The minimal polynomial of the XY model in a field on a single bond

Each site has a spin ½ with Pauli matrices X, Y, Z, and a string is a product of these. Without writing a matrix, find the lowest eigenvalue E₀ of
  (a) H = −3X₁X₂ − Y₁Y₂ − 5X₁ − 5X₂
  (b) H = −X₁X₂ − Y₁Y₂ − 3X₁ − 3X₂
  (c) H = −3X₁X₂ − 3Y₁Y₂ − Z₁ − Z₂
  (d) H = −3X₁X₂ − Y₁Y₂ − X₁ − X₂

(a) In H², only commuting pairs leave cross terms:
  2(−3X₁X₂)(−Y₁Y₂) = −6Z₁Z₂
  2(−3X₁X₂)(−5X₁) = 30X₂
  2(−3X₁X₂)(−5X₂) = 30X₁
  2(−5X₁)(−5X₂) = 50X₁X₂
Multiplying on,
  H² = 60 − 6Z₁Z₂ + 30X₂ + 30X₁ + 50X₁X₂
  H³ = −450 − 486X₁X₂ − 78Y₁Y₂ − 640X₁ − 640X₂ + 50Z₁Z₂
  H⁴ = 7936 − 720Z₁Z₂ + 6600X₂ + 6600X₁ + 7800X₁X₂ + 600Y₁Y₂

Try H⁴ = a + bH + cH² + dH³. Four of the coefficients require
  Y₁Y₂: −b − 78d = 600
  Z₁Z₂: −6c + 50d = −720
  constant: a + 60c − 450d = 7936
  X₁X₂: −3b + 50c − 486d = 7800
The only solution is a = 736, b = −600, c = 120, d = 0, and it fits every string. No lower degree works, so the eigenvalues are exactly the roots of x⁴ − 120x² + 600x − 736 = (x − 4)(x − 2)(x² + 6x − 92). The lowest root is −3 − √101 ≈ −13.0499.

Dividing out that root leaves q(x) = x³ + (−3 − √101)x² + (−10 + 6√101)x + 24 − 8√101, with q(E₀) = −2424 − 272√101, and the projector on the lowest level is
  q(H)/q(E₀) = (1/4)[1 + X₁X₂ + (√101/101)Y₁Y₂ + (10√101/101)X₁ + (10√101/101)X₂ − (√101/101)Z₁Z₂].
Its trace is 4·(1/4) = 1, the number of ground states, and each coefficient in the bracket is that string's mean over them. As a check, ⟨H⟩ = −3 − √101/101 − 5·(10√101/101) − 5·(10√101/101) = −3 − √101.

(b) The cross terms are
  2(−X₁X₂)(−Y₁Y₂) = −2Z₁Z₂
  2(−X₁X₂)(−3X₁) = 6X₂
  2(−X₁X₂)(−3X₂) = 6X₁
  2(−3X₁)(−3X₂) = 18X₁X₂
Multiplying on,
  H² = 20 − 2Z₁Z₂ + 6X₂ + 6X₁ + 18X₁X₂
  H³ = −54 − 58X₁X₂ − 22Y₁Y₂ − 120X₁ − 120X₂ + 18Z₁Z₂
  H⁴ = 800 − 80Z₁Z₂ + 456X₂ + 456X₁ + 792X₁X₂ + 72Y₁Y₂

Try H⁴ = a + bH + cH² + dH³. Four of the coefficients require
  Y₁Y₂: −b − 22d = 72
  Z₁Z₂: −2c + 18d = −80
  constant: a + 20c − 54d = 800
  X₁X₂: −b + 18c − 58d = 792
The only solution is a = 0, b = −72, c = 40, d = 0, which fits every string and gives x⁴ − 40x² + 72x = x(x − 2)(x² + 2x − 36). The lowest root is −1 − √37 ≈ −7.0828.

Now q(x) = x³ + (−1 − √37)x² + (−2 + 2√37)x, with q(E₀) = −296 − 80√37, and
  q(H)/q(E₀) = (1/4)[1 + X₁X₂ + (√37/37)Y₁Y₂ + (6√37/37)X₁ + (6√37/37)X₂ − (√37/37)Z₁Z₂].
Its trace is 4·(1/4) = 1. As a check, ⟨H⟩ = −1 − √37/37 − 3·(6√37/37) − 3·(6√37/37) = −1 − √37.

(c) The cross terms are
  2(−3X₁X₂)(−3Y₁Y₂) = −18Z₁Z₂
  2(−Z₁)(−Z₂) = 2Z₁Z₂
Multiplying on,
  H² = 20 − 16Z₁Z₂
  H³ = −108X₁X₂ − 108Y₁Y₂ − 4Z₁ − 4Z₂
  H⁴ = 656 − 640Z₁Z₂

Try H⁴ = a + bH + cH² + dH³. Four of the coefficients require
  Z₁Z₂: −16c = −640
  constant: a + 20c = 656
  X₁X₂: −3b − 108d = 0
  Z₁: −b − 4d = 0
The only solution is a = −144, b = 0, c = 40, d = 0, which fits every string and gives x⁴ − 40x² + 144 = (x − 6)(x − 2)(x + 2)(x + 6). The lowest root is −6.

Now q(x) = x³ − 6x² − 4x + 24, with q(E₀) = −384, and
  q(H)/q(E₀) = (1/4)[1 + X₁X₂ + Y₁Y₂ − Z₁Z₂].
Its trace is 4·(1/4) = 1. As a check, ⟨H⟩ = −3 − 3 = −6.

(d) The cross terms are
  2(−3X₁X₂)(−Y₁Y₂) = −6Z₁Z₂
  2(−3X₁X₂)(−X₁) = 6X₂
  2(−3X₁X₂)(−X₂) = 6X₁
  2(−X₁)(−X₂) = 2X₁X₂
Multiplying on,
  H² = 12 − 6Z₁Z₂ + 6X₂ + 6X₁ + 2X₁X₂
  H³ = −18 − 54X₁X₂ − 30Y₁Y₂ − 32X₁ − 32X₂ + 2Z₁Z₂
  H⁴ = 256 − 144Z₁Z₂ + 168X₂ + 168X₁ + 120X₁X₂ + 24Y₁Y₂

Try H⁴ = a + bH + cH² + dH³. Four of the coefficients require
  Y₁Y₂: −b − 30d = 24
  Z₁Z₂: −6c + 2d = −144
  constant: a + 12c − 18d = 256
  X₁X₂: −3b + 2c − 54d = 120
The only solution is a = −32, b = −24, c = 24, d = 0, which fits every string and gives x⁴ − 24x² + 24x + 32 = (x − 4)(x − 2)(x² + 6x + 4). The lowest root is −3 − √5 ≈ −5.2361.

Now q(x) = x³ + (−3 − √5)x² + (−10 + 6√5)x + 24 − 8√5, with q(E₀) = −120 − 80√5, and
  q(H)/q(E₀) = (1/4)[1 + X₁X₂ + (√5/5)Y₁Y₂ + (2√5/5)X₁ + (2√5/5)X₂ − (√5/5)Z₁Z₂].
Its trace is 4·(1/4) = 1. As a check, ⟨H⟩ = −3 − √5/5 − 2√5/5 − 2√5/5 = −3 − √5.